Temple's bound for an excited level of H₆⁵⁺ as a piece of the diamond lattice

Nuclei 1–6, each of charge 1, are fixed at (0,0,3), (1,1,2), (2,0,1), (3,1,0), (4,2,1) and (5,3,0), in units of 1.2/√3. An electron in ℝ³, at distances r₁, …, r₆ from them, has H = −½Δ − 1/r₁ − … − 1/r₆ in atomic units. We enclose the lowest level E that transforms like x under C₂, about the centroid, from a trial function's mean ⟨H⟩ and variance σ².

Bounds are rounded outwards (lower ones down, upper ones up), and gaps come from the printed numbers. Each basis's ⟨H⟩ and Eckart's numerator are rounded up, and ρ and Eckart's denominator down.

The point group C₂ makes the sites within {1,6}, {2,5} and {3,4} equivalent. The distances, which the sums use unrounded, are
site | to 1 | to 2 | to 3 | to 4 | to 5 | to 6 | others' charge/distance, summed
1 | 0 | 1.2 | 1.96 | 3.02 | 3.39 | 4.54 | 2.19
2 | 1.2 | 0 | 1.2 | 1.96 | 2.30 | 3.39 | 2.91
3 | 1.96 | 1.2 | 0 | 1.2 | 1.96 | 3.02 | 3.02

All trial functions below have E's symmetry. If ρ is at most the next level of that symmetry, then ⟨(H−E)(H−ρ)⟩ ≥ 0, so E ≥ ⟨H⟩ − σ²/(ρ − ⟨H⟩) once ⟨H⟩ < ρ. Birman–Schwinger with N Sturmian shells on each of the 6 sites and a bounded tail certifies these floors under the first three such levels:
N | lowest | second | third | time
2 | −4.07 | −3.48 | −3.25 | 30 ms
4 | −3.23 | −2.28 | −2.24 | 50 ms
6 | −3.12 | −2.21 | −2.03 | 0.1 s
8 | −3.11 | −2.20 | −1.98 | 0.5 s
10 | −3.095 | −2.197 | −1.967 | 2.5 s
So take ρ = −2.2.

As a first trial function u, add up
4e^(−1.2rᵢ²) + 2e^(−8rᵢ²) for i = 1, and its negative for i = 6;
2e^(−0.25rᵢ²) + 10e^(−1.2rᵢ²) + 4e^(−8rᵢ²) for i = 2, and its negative for i = 5;
2e^(−0.25rᵢ²) + 6e^(−1.2rᵢ²) + 2e^(−8rᵢ²) for i = 3, and its negative for i = 4.
With T = −½Δ and V = T − H, normalized u has ⟨T⟩ = 1.307, ⟨V⟩ = 4.363, ‖Tu‖² = 3.772, 2⟨Tu,Vu⟩ = 15.497 and ⟨V²⟩ = 21.684. So ⟨H⟩ is in [−3.056, −3.055] and σ² = ‖Hu‖² − ⟨H⟩² ≈ 3.772 − 15.497 + 21.684 − 9.334, from unrounded integrals, is at most 0.626, which gives E ≥ −3.056 − 0.626/0.855 ≥ −3.79.

Now give each site Gaussians with exponents 0.025×2.5ʲ, j = 0–32 for s, 0–16 for p, 0–7 for d and 2–5 for f, and keep their combinations of that symmetry; the interval integrals take 18 s. Temple uses the Ritz vector, and Lehmann's bound is Temple's maximized over the basis, which grows in j or in angular momentum, whichever gives the smaller σ². The split is the percentage of σ² within 0.08 of a site, from 0.08 to 0.8, and beyond 0.8 (uncertified).
basis | size | ⟨H⟩ | σ² ≤ | split | Temple | Lehmann | its gap/(−E)
s, j≤4 | 15 | −3.023 | 0.983 | 40/51/9 | −4.22 | −4.07 | 34%
s, j≤7 | 24 | −3.066 | 0.473 | 74/21/5 | −3.62 | −3.55 | 16%
s, j≤11 | 36 | −3.067 | 0.153 | 47/37/16 | −3.25 | −3.24 | 5.6%
sp, j≤11 | 144 | −3.0891 | 0.0731 | 96/3/1 | −3.172 | −3.168 | 2.6%
sp, j≤16 | 204 | −3.0891 | 0.0104 | 72/20/8 | −3.101 | −3.101 | 0.39%
sp, j≤21 | 219 | −3.08911 | 0.00373 | 23/55/22 | −3.0934 | −3.0929 | 0.12%
spd, j≤21 | 339 | −3.089364 | 0.000858 | 86/9/5 | −3.09033 | −3.09031 | 0.031%
spd, j≤26 | 354 | −3.089364 | 0.000201 | 40/38/22 | −3.08960 | −3.08958 | 0.0070%
spdf, j≤26 | 438 | −3.089369 | 0.000111 | 70/19/11 | −3.08950 | −3.08949 | 0.0039%
spdf, j≤32 | 456 | −3.0893692 | 3.99×10⁻⁵ | 17/54/29 | −3.089415 | −3.089408 | 0.0013%
In the last row Temple's bound is 3.99×10⁻⁵/0.889 ≈ 4.5×10⁻⁵ under ⟨H⟩, and beats the Sturmian floor −3.095.

Raising the top exponent from 596 to 58208 divides σ² by 7.0 and lifts Temple's bound by 0.071, while the unrounded ⟨H⟩ moves by 4×10⁻⁶. A missing cusp costs variance in proportion to (charge × ψ)² at the site. The best ψ has |ψ| = 0.31 at {1,6}, |ψ| = 0.55 at {2,5} and |ψ| = 0.31 at {3,4}, which, counting every site, predicts shares of 20%, 61% and 19% (rounded to total 100%); within 0.08 of the sites, the row sp, j≤11 has 20%, 60% and 20%.

Leaving out some of the 456 functions moves the two unrounded bounds as follows:
left out | ⟨H⟩ rises by | Lehmann falls by
j>11 | 4.4×10⁻⁶ | 0.076
exponents up to 0.0625 | 5.2×10⁻⁸ | 1.2×10⁻⁷
p | 0.00046 | 0.0095
d | 0.00010 | 0.0016
f | 5.2×10⁻⁶ | 8.5×10⁻⁵
those on {1,6} | 0.0075 | 0.081
those on {2,5} | 0.025 | 0.15
those on {3,4} | 0.0085 | 0.044

The second level's floor from N = 2, −3.48, is under E itself and can't serve as ρ. With ρ = −2.28 from N = 4, Temple's last gap would be 4.9×10⁻⁵ in place of 4.5×10⁻⁵. Lehmann's method with two levels under ρ = −1.97 gives E ≥ −3.089401. Its floor for the second level of this symmetry, with the second Ritz value, puts that level in [−2.19550, −2.19530], which is [0.89386, 0.89411] above E. By Eckart's inequality, at most (⟨H⟩ − E)/(ρ − E) ≤ 3.2×10⁻⁵/0.889 ≤ 3.6×10⁻⁵ of the last Ritz vector's squared norm lies outside the true state. Altogether −3.089401 ≤ E ≤ −3.0893692.